How a potential on C3 polarizes the rest of isoxazole

Isoxazole, C₃H₃NO, is the planar ring O–N–CH–CH–CH, numbered 1 to 5 in that order. The ring atoms lie on a circle in the yz plane, with z pointing from its centre to O1 and numbers increasing from +z towards +y, and outside bonds are radial. It has O1–N2 = 1.38, N2–C3 = 1.31, C3–C4 = 1.43, C4–C5 = 1.37, C5–O1 = 1.33 and C–H = 1.09 Å. Ĥ is the Coulomb Hamiltonian of 6 π electrons (30 more are frozen) in 5 orbitals: π₁² π₂² π₃² of Hartree–Fock (RHF) in cc-pVDZ, and the 2 virtual π combinations closest to the STO-3G space. Its rounded integrals define a finite-basis problem, not the continuum one. Energies are in Eh, with totals counted from E(RHF) = −244.600 Eh. The Fock levels are π₁ −0.661 (57% on O1), π₂ −0.429 (40% on C3), π₃ −0.363 (37% on C4), π₄ 0.211 (32% on C5) and π₅ 0.331 (38% on C4). Percentages are uncertified weights of orbitals on atoms and, below, of vectors in excitations i → a of the RHF determinant (only the largest are listed).

ψ is the lowest of 50 ¹A′ states (in Cs), with energy E₀. Let O_b be the number of π electrons on atom b, in Löwdin-orthogonalized projections of the valence STO-3G functions. Adding −εO_a to Ĥ, where a is C3, changes ⟨O_b⟩ by εR_b to first order. Bound R_b, first when b is C5. Bounds are rounded outwards. Widths are taken from the printed bounds; other table entries, intermediate steps and diagnostics use unrounded values.

As an exception, the self-response's ratio to the uncoupled one comes from the printed numbers. Its range is rounded outwards.

R_b = 2⟨f|K⁻¹|g⟩, where K = Ĥ − E₀, and f and g are the parts of O_aψ and O_bψ orthogonal to ψ. An untimed diagonalization, then verified, supplies ψ and the gap in K ⪰ Δ for each symmetry in which f has a part:
symmetry | states | lowest state | Δ | f consists of | ‖f‖ | ‖g‖ | ⟨f, g⟩
¹A′ | 49 | 29% π₂ → π₄ | 0.313 | 53% π₂ → π₅ and 29% π₂ → π₄ | 0.5946 | 0.6012 | 0.0037

For any x and y, with residuals r = f − Kx and s = g − Ky, J = ⟨f, y⟩ + ⟨x, s⟩ is off by ⟨r|K⁻¹|s⟩. As ‖2K⁻¹ − 1/Δ‖ ≤ 1/Δ, R_b lies in 2J + (⟨r, s⟩ ± ‖r‖‖s‖)/Δ (Barnsley–Robinson). With x = y = 0 this is (0.003735 ± 0.5946×0.6012)/0.313 ≈ [−1.14, 1.16]. Taking x = f/ω, with f's mean excitation energy ω = 0.540, and y likewise, gives 0.0319 + (0.006386 ± 0.1077×0.1479)/0.313 ≈ [0.00, 0.11]. Later rows make J stationary in larger spaces: the span of O_cψ over all atoms c, or excitations of the determinant. Widths are relative to the uncertified R_b = 0.0564.
x and y | dimension | ms | 2J | centre shift | ± | R_b | relative width | R_a
x = y = 0 | 0 | 1 | 0 | 0.012 | 1.142 | [−1.14, 1.16] | 4080% | [0.00, 2.26]
x ∝ f, y ∝ g | 1 | 0.8 | 0.032 | 0.02 | 0.051 | [0.00, 0.11] | 195% | [1.309, 1.384]
span of all O_cψ | 4 | 3 | 0.0259 | 0.0268 | 0.0456 | [0.007, 0.099] | 163% | [1.312, 1.383]
singles | 6 | 1 | 0.091 | −0.065 | 0.296 | [−0.27, 0.33] | 1060% | [1.20, 1.74]
up to doubles | 27 | 1 | 0.065 | −0.015 | 0.173 | [−0.13, 0.23] | 638% | [1.27, 1.59]
up to triples | 43 | 1 | 0.05607 | 0.00087 | 0.00477 | [0.0521, 0.0618] | 17% | [1.3451, 1.3520]

2J is no bound off the diagonal: it is too high in the row 'singles' and too low in 'x ∝ f, y ∝ g'. The 4 vectors made from the correlated ψ give an interval 3.9 times narrower than the 27 excitations of the determinant.

For all atoms, beside the uncertified sum over uncoupled RHF orbitals:
b | bonds from C3 | ⟨f, g⟩ | uncoupled | x ∝ f, y ∝ g | span of all O_cψ | up to triples | first of all the trial spaces to fix the sign
C3 | 0 | 0.3535 | 1.364 | [1.309, 1.384] | [1.312, 1.383] | [1.3451, 1.3520] | x ∝ f, y ∝ g
N2 | 1 | −0.2311 | −0.961 | [−0.916, −0.818] | [−0.910, −0.820] | [−0.870, −0.857] | x ∝ f, y ∝ g
C4 | 1 | −0.1113 | −0.268 | [−0.460, −0.382] | [−0.456, −0.383] | [−0.4251, −0.4168] | x ∝ f, y ∝ g
O1 | 2 | −0.0149 | −0.147 | [−0.155, −0.071] | [−0.154, −0.078] | [−0.129, −0.112] | x ∝ f, y ∝ g
C5 | 2 | 0.0037 | 0.012 | [0.00, 0.11] | [0.007, 0.099] | [0.0521, 0.0618] | span of all O_cψ

Alternation of the sign with the number of bonds provably fails at O1. By the best bounds on R_a, the self-response is 0.98 to 1.00 times the uncoupled one.